A particle in a polyiamond of 30 triangles

·· ·· ▲A ·· ·· ·· ·· ··
▼B ▲C ▼D ▲E ▼F ▲G ▼H ▲I
▲J ▼K ▲L ▼M ▲N ▼O ▲P ▼Q
▼R ▲S ▼T ▲U ▼V ▲W ▼X ··
·· ▼Y ▲Z ▼a ▲b ▼c ▲d ··

These equilateral triangles of side 1 are joined along their common edges. Bound the lowest eigenvalue λ₁ of the continuum −∇² with hard walls. How fast do the bounds converge?

Bounds are rounded outwards (lower ones down, upper ones up), and the tabulated levels μ are rounded down. Gaps and errors come from the printed numbers.

The area is 15√3/2, so Faber–Krahn gives λ₁ ≥ 1.398. Along the three lattice directions, chord lengths ℓ are at most (5, 4, 4) in E, M, N, V and W; (4, 4, 4) in L, T and U; (5, 4, 3) in D and c. Each chord costs at least π²/ℓ², |∇ψ|² is 2/3 of the three squared derivatives' sum, and no triangle, listed or not, has a smaller Σ1/ℓ² than the first, so λ₁ ≥ (2π²/3)(1/25 + 1/16 + 1/16) ≥ 1.085.

Crouzeix–Raviart functions are linear on each triangle and match only at edge midpoints. Their lowest level μ obeys μu = 16u − 4s, where s sums u over the other edges of an edge's two triangles. By Collatz–Wielandt, the largest s/u for any positive u on the 37 inner edges bounds μ from below:

edge | u | s | s/u ≤
AD | 26 | 42 + 52 = 94 | 3.616
BC | 25 | 42 + 49 = 91 | 3.640
CD | 42 | 26 + 25 + 49 + 52 = 152 | 3.620
CK | 49 | 25 + 42 + 39 + 71 = 177 | 3.613
DE | 52 | 26 + 42 + 45 + 76 = 189 | 3.635
EF | 45 | 52 + 76 + 36 = 164 | 3.645
EM | 76 | 52 + 45 + 88 + 92 = 277 | 3.645
FG | 36 | 45 + 28 + 55 = 128 | 3.556
GH | 28 | 36 + 55 + 11 = 102 | 3.643
GO | 55 | 36 + 28 + 81 + 55 = 200 | 3.637
HI | 11 | 28 + 11 = 39 | 3.546
IQ | 11 | 11 + 28 = 39 | 3.546
JK | 39 | 49 + 20 + 71 = 140 | 3.590
JR | 20 | 39 + 31 = 70 | 3.500
KL | 71 | 49 + 39 + 88 + 82 = 258 | 3.634
LM | 88 | 76 + 71 + 82 + 92 = 321 | 3.648
LT | 82 | 71 + 88 + 61 + 79 = 299 | 3.647
MN | 92 | 76 + 88 + 81 + 90 = 335 | 3.642
NO | 81 | 55 + 92 + 90 + 55 = 292 | 3.605
NV | 90 | 92 + 81 + 83 + 71 = 327 | 3.634
OP | 55 | 55 + 81 + 28 + 34 = 198 | 3.600
PQ | 28 | 11 + 55 + 34 = 100 | 3.572
PX | 34 | 55 + 28 + 41 = 124 | 3.648
RS | 31 | 20 + 61 + 30 = 111 | 3.581
ST | 61 | 82 + 31 + 30 + 79 = 222 | 3.640
SY | 30 | 31 + 61 + 17 = 109 | 3.634
TU | 79 | 82 + 61 + 83 + 62 = 288 | 3.646
UV | 83 | 90 + 79 + 62 + 71 = 302 | 3.639
Ua | 62 | 79 + 83 + 31 + 33 = 226 | 3.646
VW | 71 | 90 + 83 + 41 + 44 = 258 | 3.634
WX | 41 | 34 + 71 + 44 = 149 | 3.635
Wc | 44 | 71 + 41 + 27 + 20 = 159 | 3.614
YZ | 17 | 30 + 31 = 61 | 3.589
Za | 31 | 62 + 17 + 33 = 112 | 3.613
ab | 33 | 62 + 31 + 27 = 120 | 3.637
bc | 27 | 44 + 33 + 20 = 97 | 3.593
cd | 20 | 44 + 27 = 71 | 3.550

So μ ≥ 16 − 4×321/88 = 31/22, from LM. Liu's bound 1/λ₁ ≤ 1/μ + (0.1893h)² allows for what such functions miss on triangles of side h. With h = 1 it gives λ₁ ≥ 1.341. From above, take a continuous piecewise linear ψ with these values on the lattice with h = 1/2, where dots lie on the wall:

             ·
           ·   ·
 ·   ·   ·   3   ·   ·   ·   ·   ·
   ·   2   6   8   8   7   5   3   ·
     ·   7  12  14  14  11   7   3   ·
   ·   7  13  17  18  16  11   5   ·
 ·   4  11  16  19  18  14   7   ·
   ·   6  12  16  17  14   8   ·
     ·   6  11  13  12   8   ·
       ·   4   6   7   5   2   ·
         ·   ·   ·   ·   ·   ·   ·

With Σψ² = 5229 and Σψψ′ = 14138 over neighbouring pairs, λ₁ ≤ 32(15687 − 14138)/(15687 + 14138) ≤ 1.662. On finer meshes, the same two methods give:

h | edges | μ | lower | upper | gap/upper | time
1/2 | 164 | 1.55317 | 1.5318 | 1.6535 | 7.4% | 8 ms
1/4 | 688 | 1.57800 | 1.57244 | 1.60858 | 2.2% | 20 ms
1/8 | 2816 | 1.58605 | 1.58464 | 1.59559 | 0.69% | 40 ms
1/16 | 11392 | 1.588682 | 1.588328 | 1.591728 | 0.21% | 0.4 s (also bounding λ₂ to λ₅)

Given λ₂ ≥ 3.76 from the last mesh, Lehmann–Goerisch with 2081 quartic functions narrows this to 1.5899965 ≤ λ₁ ≤ 1.5900045.

Against λ₁ ≈ 1.590001, halving h divides the lower bound's error by 3.31, 3.28 and 3.20 in turn, and the upper bound's by 3.42, 3.32 and 3.24. The widest corners are 240°, where ψ grows as r^(3/4), so the factor should tend to 2^(3/2) = 2.83 rather than 4.